C–H stretches of formaldoxime with 2 quanta

In formaldoxime (SMILES C=NO), with the dihedral C–N–O–H near 180°, take 2 C–H bonds that share their C atom, namely those of the CH₂ group, and no other motion. With Δrᵢ a bond's extension and Morse parameters a = (1.91, 1.93) Å⁻¹, let xᵢ = aᵢΔrᵢ ∈ ℝ, pᵢ = −i∂/∂xᵢ and yᵢ = 1 − exp(−xᵢ). Masses, angles and B3LYP/def2-SVP force constants, rounded, give in cm⁻¹

H = 66.1p₁² + 67.5p₂² − 5.23p₁p₂ + 38900y₁² + 36400y₂² + 10y₁y₂.

With eigenvalues E₀ ≤ E₁ ≤ … counted by multiplicity, enclose the cluster E₃ to E₅, in which the bonds share 2 quanta. All claims are about this model, not about experiment.

Bounds, including derived ones and the highest Ritz value, are rounded outwards (lower ones down, upper ones up), and the fraction paid for each cross term is rounded up. Percentages come from the printed numbers.

Uncoupled, the Morse levels are 3207.048(v + ½) − 66.1(v + ½)² for bond 1 and 3134.964(v + ½) − 67.5(v + ½)² for bond 2. In products of those states the cluster's diagonal energies are 9155.1 for |20⟩; 9212.5 for |11⟩; 9002.6 for |02⟩. Moving one quantum gives elements such as ⟨20|H|11⟩ = −79.3 and ⟨11|H|02⟩ = −79.1; for harmonic bonds 1 and 2 with a single quantum it would be −2.615·23.73 + 5/23.73 = −61.8, where 23.73 is the geometric mean of √(38900/66.1) and √(36400/67.5). The eigenvalues of this block are the usual local-mode estimate, and are not bounds.

To count levels, pay for each cross term out of its two squares (2|ab| ≤ a² + b²). That leaves 0.96 of the pᵢ² terms and 0.999 of the yᵢ² terms, so H is at least a sum of Morse oscillators with levels 3140.681(v + ½) − 63.456(v + ½)² for bond 1 and 3070.089(v + ½) − 64.8(v + ½)² for bond 2. It gives E₃ ≥ 8824.6, which is 145 too low. But it has just 6 states with at most 2 quanta, and the lowest of the others, |03⟩, proves E₆ ≥ 11505.9.

That is 2222 above the highest Ritz value in those 6 products, 9283.45, so Temple's inequality, with that Ritz vector's variance, gives E₅ ≥ 9277.91. For the other levels it would divide by spacings inside the cluster. Lehmann's method needs only the outer gap: if (H − λ)(H − 11505.9) is negative on a j-dimensional space, then E_(6−j) > λ. The table gives the distance between Lehmann's and Ritz's bounds before rounding, for three levels and for the widest in the cluster, which is also given relative to the cluster's spread of 312.

quanta in the basis | functions | E₀ | E₃ | E₅ | widest | widest/spread | time
≤ 2 | 6 | 0.037 | 4.4 | 5.5 | 5.5 | 1.8% | 30 ms
≤ 4 | 15 | 0.00023 | 0.72 | 0.34 | 0.72 | 0.23% | 30 ms
≤ 6 | 28 | 3.7×10⁻⁶ | 0.0094 | 0.0057 | 0.0094 | 0.0030% | 30 ms
≤ 8 | 45 | 1.8×10⁻⁷ | 0.00025 | 0.00017 | 0.00025 | 8.0×10⁻⁵% | 30 ms

The best enclosures are 3137.01610 ≤ E₀ ≤ 3137.01611 and the following. The last column is the Ritz state's weight on products with all quanta in one bond, uncertified.

level | enclosure | block's eigenvalue | which is | weight
E₃ | [8969.66749, 8969.66774] | 8971.44 | too high | 0.87
E₄ | [9113.76506, 9113.76531] | 9115.65 | too high | 0.81
E₅ | [9281.28187, 9281.28205] | 9283.05 | too high | 0.31

The same calculation encloses the lower clusters. The lowest 2 levels of a cluster span [138.04, 138.05] with 1 quantum and [144.09, 144.10] with 2. So for these C–H bonds the span provably grows from 1 to 2 quanta.

Gaps and ratios use the printed bounds unless stated. Intermediate decimals and uncertified values are each rounded from full precision.